TM gap above band 4 of a square photonic crystal of round rods, with plane group p4mm

Light in the plane of an infinite crystal obeys −∇²E = (2πν)² εE, for the field perpendicular to the plane, where ν is 1 over the vacuum wavelength. The cell is spanned by perpendicular vectors of length 1. With centres in fractional coordinates, ε = 6 in a disc of radius 0.27 centred at (0, 0); ε = 6 in a disc of radius 0.13 centred at (1/2, 1/2); and ε = 2 elsewhere. Bound max ν₄(k) and min ν₅(k) over the Brillouin zone.

Bounds, including that on |k|, are rounded outwards (lower ones down, upper ones up). So are the percentages that bound gap/midgap, which come from the printed bounds on ν.

Wave vectors are listed in the reciprocal basis, so exp(2πi G·r) is periodic for integers G = (h, j), and |G|² = h² + j². The discs fill f = π×0.27² ≈ 0.2290 and π×0.13² ≈ 0.05309 of the cell. So ε has mean 3.128 and Fourier coefficients 4 × Σ f F S, where F = 2J₁(x)/x at x = 2π|G| × radius, and S is the mean of exp(−2πi G·r) over the centres. These are the first few, with each entry calculated from unrounded values:

G | G² | x | F | S | coefficient
(1, 0) | 1 | 1.70, 0.82 | 0.681, 0.919 | 1, −1 | 0.429
(1, 1) | 2 | 2.40, 1.16 | 0.434, 0.842 | 1, 1 | 0.576
(2, 0) | 4 | 3.39, 1.63 | 0.107, 0.702 | 1, 1 | 0.247
(2, 1) | 5 | 3.79, 1.83 | 0.008, 0.637 | 1, −1 | −0.128
(2, 2) | 8 | 4.80, 2.31 | −0.124, 0.466 | 1, 1 | −0.015
(3, 0) | 9 | 5.09, 2.45 | −0.132, 0.415 | 1, −1 | −0.209
(3, 1) | 10 | 5.36, 2.58 | −0.129, 0.368 | 1, 1 | −0.040

Write [g] for a function's matrix in the kept plane waves. Ritz's method, with [ε], gives upper bounds. By Cauchy–Schwarz, multiplication by a positive g is at least the operator that is [1/g]⁻¹ on those waves and 0 on the rest. Apply that to g = c − ε, with a constant c > 6. The omitted waves then decouple and see ε = c. So replacing [ε] by c − [1/g]⁻¹ gives lower bounds, so long as each omitted wave has |k + G|² ≥ cν².

Symmetry and time reversal leave 1/8 of the zone, a triangle with corners Γ = (0, 0), X = (1/2, 0) and M = (1/2, 1/2). There |k| ≤ 0.7072, so c = (least omitted |G| − 0.7072)²/0.86², rounded down, serves up to ν = 0.86. Where a coarse search puts the edges:

waves | next G² | c | ν₄ at X | ν₅ at X | time
13 | 5 | 3.16 | ≤ 0.604, no lower bound | ≤ 0.639, no lower bound | 3 ms
45 | 16 | 14.6 | [0.5864, 0.5930] | [0.6290, 0.6322] | 10 ms
137 | 45 | 48.6 | [0.59149, 0.59243] | [0.63147, 0.63183] | 71 ms
349 | 113 | 133 | [0.59213, 0.59233] | [0.631714, 0.631786] | 0.6 s

With 349 waves, the symmetry points and corners have:

k | vacuum ν² | ν₄ | ν₅
Γ | 0, 1 (×4) | [0.553, 0.554] | [0.657, 0.658]
X | 1/4 (×2), 5/4 (×4) | [0.592, 0.593] | [0.631, 0.632]
M | 1/2 (×4), 5/2 (×8) | [0.432, 0.433] | [0.806, 0.807]

The quadratic form is convex in k. So on a triangle, the top Ritz value in the centre's four lowest states is greatest at a corner, and bounds ν₄ from above. Five triangles give ν₄ ≤ 0.6190:

corners | its ν there
Γ, (1/4, 0), (1/8, 1/8) | 0.5705, 0.5726, 0.5877
(1/8, 1/8), (1/4, 0), (1/4, 1/4) | 0.5874, 0.5812, 0.6110
(1/4, 0), X, (1/4, 1/4) | 0.5872, 0.6084, 0.6058
(1/4, 1/4), X, (1/2, 1/4) | 0.5834, 0.6190, 0.5324
(1/4, 1/4), (1/2, 1/4), M | 0.5922, 0.5272, 0.4356

For ν₅, take the lower-bound form, replace it by its tangent in k at the centre, and add a large penalty, of rank four, on its own four lowest states there. The least eigenvalue is then at most ν₅², and concave in k, so it's least at a corner. Five triangles give ν₅ ≥ 0.6106:

corners | its ν there
Γ, (1/4, 0), (1/4, 1/4) | 0.6259, 0.6671, 0.6459
(1/4, 0), X, (1/4, 1/4) | 0.6601, 0.6106, 0.6748
(1/4, 1/4), (3/8, 1/8), (1/2, 1/4) | 0.6922, 0.6630, 0.7126
(1/4, 1/4), (1/2, 1/4), M | 0.6811, 0.7155, 0.7975
(3/8, 1/8), X, (1/2, 1/4) | 0.6638, 0.6124, 0.7115

Now bisect the worst cell repeatedly, each half keeping its parent's bound if that is better.

triangles | max ν₄ ≤ | min ν₅ ≥ | gap/midgap ≥ | time
1 + 1 | 0.6944 | 0.5827 | not proved | 91 ms
5 + 5 | 0.6190 | 0.6106 | not proved | 0.5 s
20 + 20 | 0.5966 | 0.6312 | 5.6% | 2.1 s
80 + 80 | 0.5931 | 0.6317 | 6.3% | 8.9 s
240 + 80 | 0.5931 | 0.6317 | 6.3% | 13 s

So 0.5931 < ν < 0.6317 has no TM mode. Conversely ν₄ ≥ 0.5928 at (3/16, 3/16) and ν₅ ≤ 0.631786 at X, which encloses both edges and limits the ratio to 6.4%. Before rounding, the cutoff's uncertainty in those two levels makes up 96% of the enclosures' combined width. Those two Ritz states hold 80% and 40% of their electric energy where ε = 6.

TE modes fill this gap: band 4 runs from below 0.466 at M to above 0.656 at X.

With 145 waves and other sizes:

radius | max ν₄ | min ν₅
0.255, 0.115 | [0.611, 0.614] | [0.637, 0.638]
0.265, 0.125 | [0.598, 0.600] | [0.633, 0.635]
0.275, 0.135 | [0.585, 0.588] | [0.628, 0.630]
0.285, 0.145 | [0.574, 0.576] | [0.623, 0.624]

Raising ε anywhere lowers every frequency, so 0.614 < ν < 0.623 stays free of TM modes even if each radius errs independently by up to 0.015.